Two-electron density-matrix bounds for singlet AlP at 3.5 Å, (8e, 8o)

The bond is stretched from 2.07 to 3.5 Å. H is the Coulomb Hamiltonian of 8 electrons in the 8 natural orbitals of a ¹A₁ CASSCF/cc-pVDZ solution, with 10 inner orbitals (6 a₁, 2 b₁, 2 b₂) kept full. This finite model is defined by its integrals in double precision, and its lower bounds say nothing about the continuum.

Orbitals (C2v labels; main atomic weights):
1 (a₁): P 3sσ
2 (a₁): σ; Al 3s 81%, P 3p 17%
3 (a₁): σ; P 3p 50%, Al 3p 32%
4 (b₁), 5 (b₂): P 3pπ
6 (a₁): σ*; Al 3p 62%, P 3p 33%
7 (b₁), 8 (b₂): Al 3pπ

The determinant Φ with occupations |22202000⟩ lies at −582.4922 hartree. E is H's lowest singlet eigenvalue, in millihartree (mEh) from there, and −E will be called the correlation energy. How closely does each positivity condition bound E, and what does it forbid?

Energy bounds are rounded outwards (lower ones down, upper ones up). The gaps and percentages that follow come from the printed numbers, and are rounded down where marked ≥.

⟨H⟩ is linear in the one- and two-electron density matrices (the moments), so its minimum under conditions that every state obeys is a lower bound, here certified in interval arithmetic. The minimizing moments are called the optimum. With annihilators a, occupations n = a†a and their total N, ⟨B†B⟩ ≥ 0 for any linear combination B of monomials aa (D), a†a† (Q) or a†a (G). For aaa (T1) or a†aa (T2), the three-electron terms cancel in ⟨B†B + BB†⟩ ≥ 0. The moments are spin-invariant, and obey the sum rules ⟨X(N − 8)⟩ = ⟨XS_z⟩ = 0 for X = 1 or a†a. So the 8 electrons form 10 singlet and 18 triplet pairs, as do the 8 holes. The 352 distinct moments fill blocks of these sizes.
operators | A₁ | A₂ | B₁ | B₂
D, Q, spin 0 | 16 | 4 | 8 | 8
D, Q, spin 1 | 8 | 4 | 8 | 8
G, spin 0 | 24 | 8 | 16 | 16
G, spin 1 | 24 | 8 | 16 | 16
T1, spin 1/2 | 52 | 32 | 42 | 42
T1, spin 3/2 | 12 | 16 | 14 | 14
T2, spin 1/2 | 160 | 96 | 128 | 128
T2, spin 3/2 | 64 | 48 | 56 | 56

Full CI (492 ¹A₁ functions) gives a state Ψ with the leading weights |22202000⟩ 0.440, |22220000⟩ 0.440, |22002200⟩ 0.020, |22020200⟩ 0.020, |21120200⟩ 0.0059, |21102200⟩ 0.0059 and occupations 1.998, 1.913, 1.850, 0.995, 0.995, 0.136, 0.056, 0.056. With such a weight, Φ may lie well above the Hartree–Fock determinant, which would make relative gaps look smaller. Another singlet has practically the same energy, so an optimum may resemble a mixture of states more than Ψ. Ψ proves E ≤ −77.968 and is numerically exact, so a lower bound's gap to that is its own slack. Among cheaper upper bounds, CISD (49 functions) gives −63.1, CISDT (153 functions) gives −64.8 and CISDTQ (339 functions) gives −76.56.

In the ladder, Pauli caps each spin orbital at one electron. An eigenvalue is the least value of a condition's mean square over B with coefficients of norm 1, and the last column has those below −10⁻⁵ of the next two conditions, at each optimum.
conditions | E ≥ | gap | gap over −E | seconds | eigenvalues
D | −3573 | 3495.032 | 4483% | 0.05 | Q −3.0, G −12
D+Pauli | −2350 | 2272.032 | 2914% | 0.05 | Q −1.0, G −5.5
DQ | −1604 | 1526.032 | 1957% | 0.06 | G −3.0, T1 −0.50
DG | −139.2 | 61.232 | 79% | 0.09 | Q −0.28, T1 −0.28
DQG | −95.42 | 17.452 | 22% | 0.1 | T1 −0.034, T2 −0.049
DQG+T1 | −89.16 | 11.192 | 14% | 0.3 | T2 −0.024
DQG+T2 | −79.145 | 1.177 | 1.5% | 1.8 | T1 −0.0019
DQG+T1+T2 | −79.120 | 1.152 | 1.5% | 1.7 | –

D alone lets orbital 1 [P 3sσ] hold 3.92 electrons, and Pauli closes 35% of the D gap.

The D+Pauli optimum violates Q, for example on orbital 1 [P 3sσ]. For B = a†₁↑a†₁↓, B†B = (1−n₁↑)(1−n₁↓) = 1 − n₁↑ − n₁↓ + n₁↑n₁↓ has the mean 0.001 in Ψ, but −0.978 in that optimum. In all, Q closes 33% of the D+Pauli gap. Imposing this inequality alone gives E ≥ −2126, or 30% of the gain from Q.

The DQ optimum violates G, for example on orbitals 5 [P 3pπ] and 8 [Al 3pπ]. For B = a†₅↑a₈↓, B†B = (1−n₅↑)n₈↓ = n₈↓ − n₅↑n₈↓ has the mean 0.013 in Ψ, but −1.419 in that optimum. In all, G closes 99% of the DQ gap. Imposing this inequality alone gives E ≥ −1568, or 2.4% of the gain from G. All of G on these 2 orbitals gives E ≥ −1551, or 3.5% of that gain.

The DG optimum violates Q, for example on orbitals 1 [P 3sσ] and 4, 5 [P 3pπ]. Take B₁ = a†₅↑a†₅↓, B₂ = a†₄↑a†₄↓ and B₃ = a†₁↑a†₁↓.
rounded mean of | Ψ | DG
B₁†B₁ = (1−n₅↑)(1−n₅↓) = 1 − n₅↑ − n₅↓ + n₅↑n₅↓ | 0.499 | 0.190
B₂†B₂ = (1−n₄↑)(1−n₄↓) = 1 − n₄↑ − n₄↓ + n₄↑n₄↓ | 0.499 | 0.190
B₃†B₃ = (1−n₁↑)(1−n₁↓) = 1 − n₁↑ − n₁↓ + n₁↑n₁↓ | 0.001 | 0.036
B₁†B₂ = a₅↓a₅↑a†₄↑a†₄↓ = a†₄↑a†₄↓a₅↓a₅↑ | −0.493 | −0.185
B₁†B₃ = a₅↓a₅↑a†₁↑a†₁↓ = a†₁↑a†₁↓a₅↓a₅↑ | −0.001 | −0.121
B₂†B₃ = a₄↓a₄↑a†₁↑a†₁↓ = a†₁↑a†₁↓a₄↓a₄↑ | −0.001 | −0.121
For B = B₁ + B₂ + B₃, the last column gives ⟨B†B⟩ = 0.190 + 0.190 + 0.036 − 2×0.185 − 2×0.121 − 2×0.121 = −0.438, against 0.009 in Ψ. In all, Q closes 71% of the DG gap. Imposing this 3×3 block alone gives E ≥ −125.7, or 31% of the gain from Q. All of Q on these 3 orbitals gives E ≥ −125.7, or 31% of that gain.

The DQG optimum violates T1, for example on orbitals 3 [σ], 4, 5 [P 3pπ], 6 [σ*] and 7 [Al 3pπ]. Take B₁ = a₇↑a₆↑a₅↑ and B₂ = a₅↑a₄↑a₃↑ (braces are anticommutators).
rounded mean of | Ψ | DQG
{B₁†, B₁} = n₅↑n₆↑n₇↑ + (1−n₅↑)(1−n₆↑)(1−n₇↑) = 1 − n₅↑ − n₆↑ − n₇↑ + n₅↑n₆↑ + n₅↑n₇↑ + n₆↑n₇↑ | 0.455 | 0.453
{B₂†, B₂} = n₃↑n₄↑n₅↑ + (1−n₃↑)(1−n₄↑)(1−n₅↑) | 0.004 | 0.000
{B₁†, B₂} = [n₅↑ + (1−n₅↑)]a†₆↑a†₇↑a₄↑a₃↑ = a†₆↑a†₇↑a₄↑a₃↑ | 0.019 | 0.051
In the last column B₂ has a mean square of about zero, which by Cauchy–Schwarz leaves no room for such a cross term. For B = B₁ − 6B₂, ⟨B†B + BB†⟩ = 0.453 + 36×0.000 − 12×0.051 = −0.159, against 0.371 in Ψ. In all, T1 closes 36% of the DQG gap. Imposing this 2×2 block alone gives E ≥ −95.38, or 0.6% of the gain from T1. All of T1 on these 5 orbitals gives E ≥ −95.33, or 1.4% of that gain.

The DQG optimum violates T2, for example on orbitals 4 [P 3pπ] and 7, 8 [Al 3pπ]. Take B₁ = a†₇↓a₈↑a₄↑ and B₂ = a†₈↓a₇↑a₄↑.
rounded mean of | Ψ | DQG
{B₁†, B₁} = n₄↑(1−n₇↓)n₈↑ + (1−n₄↑)n₇↓(1−n₈↑) = n₇↓ − n₄↑n₇↓ + n₄↑n₈↑ − n₇↓n₈↑ | 0.025 | 0.064
{B₂†, B₂} = n₄↑n₇↑(1−n₈↓) + (1−n₄↑)(1−n₇↑)n₈↓ | 0.027 | 0.007
{B₁†, B₂} = −[n₄↑ + (1−n₄↑)]a†₈↑a†₈↓a₇↓a₇↑ = −a†₈↑a†₈↓a₇↓a₇↑ | −0.024 | −0.035
In the last column the cross term's size exceeds the Cauchy–Schwarz limit √(0.064×0.007) = 0.021. For B = B₁ + 2B₂, ⟨B†B + BB†⟩ = 0.064 + 4×0.007 − 4×0.035 = −0.048, against 0.037 in Ψ. In all, T2 closes 93% of the DQG gap. Imposing this 2×2 block alone gains next to nothing. All of T2 on these 3 orbitals gives E ≥ −95.26, or 1.0% of the gain from T2.

The DQG+T1 optimum violates T2, for example on orbitals 4, 5 [P 3pπ] and 7, 8 [Al 3pπ]. Take B₁ = a†₈↓a₇↑a₅↑, B₂ = a†₇↓a₈↑a₅↑ and B₃ = a†₈↓a₈↑a₄↑.
rounded mean of | Ψ | DQG+T1
{B₁†, B₁} = n₅↑n₇↑(1−n₈↓) + (1−n₅↑)(1−n₇↑)n₈↓ = n₈↓ + n₅↑n₇↑ − n₅↑n₈↓ − n₇↑n₈↓ | 0.025 | 0.047
{B₂†, B₂} = n₅↑(1−n₇↓)n₈↑ + (1−n₅↑)n₇↓(1−n₈↑) | 0.027 | 0.016
{B₃†, B₃} = n₄↑n₈↑(1−n₈↓) + (1−n₄↑)(1−n₈↑)n₈↓ | 0.003 | 0.010
{B₁†, B₂} = −[n₅↑ + (1−n₅↑)]a†₇↑a†₇↓a₈↓a₈↑ = −a†₇↑a†₇↓a₈↓a₈↑ | −0.024 | −0.030
{B₁†, B₃} = [(1−n₈↓) + n₈↓]a†₅↑a†₇↑a₈↑a₄↑ = a†₅↑a†₇↑a₈↑a₄↑ | 0.001 | −0.025
{B₂†, B₃} = −[n₈↑ + (1−n₈↑)]a†₅↑a†₈↓a₇↓a₄↑ = −a†₅↑a†₈↓a₇↓a₄↑ | 0.003 | −0.003
For B = B₁ + B₂ + B₃, the last column gives ⟨B†B + BB†⟩ = 0.047 + 0.016 + 0.010 − 2×0.030 − 2×0.025 − 2×0.003 = −0.043, against 0.015 in Ψ. In all, T2 closes 90% of the DQG+T1 gap. Imposing this 3×3 block alone gives E ≥ −89.07, or 0.9% of the gain from T2. All of T2 on these 4 orbitals gives E ≥ −88.49, or 6.7% of that gain.

The optima's moments, here and above, are uncertified. In this selection, n with no arrow counts both spins, and S is an orbital's spin.
rounded mean of | Ψ | DQG+T1+T2 | DQG+T1 | DQG | DQ
n₁ | 1.998 | 1.997 | 1.992 | 1.990 | 1.000
n₂ | 1.913 | 1.904 | 1.864 | 1.850 | 1.000
n₃ | 1.850 | 1.825 | 1.743 | 1.730 | 1.000
n₄, n₅ | 0.995 | 0.997 | 1.028 | 1.018 | 1.000
n₆ | 0.136 | 0.143 | 0.147 | 0.156 | 1.000
n₇, n₈ | 0.056 | 0.069 | 0.099 | 0.119 | 1.000
a†₅↑a†₅↓a₄↓a₄↑ | −0.493 | −0.236 | −0.202 | −0.204 | 0.081
a†₆↑a†₆↓a₃↓a₃↑ | −0.196 | −0.184 | −0.175 | −0.163 | −1.016
a†₇↑a†₇↓a₂↓a₂↑ | −0.093 | −0.091 | −0.110 | −0.115 | 0.026
S₂·S₃ | −0.026 | −0.027 | −0.016 | −0.009 | 0.118
S₃·S₆ | −0.006 | −0.009 | −0.015 | −0.023 | 0.959

So −79.120 ≤ E ≤ −77.968. CISD provably holds at least 63.1/95.42 ≥ 66.1% of the correlation energy by DQG, and 63.1/79.120 ≥ 79.7% by DQG+T1+T2.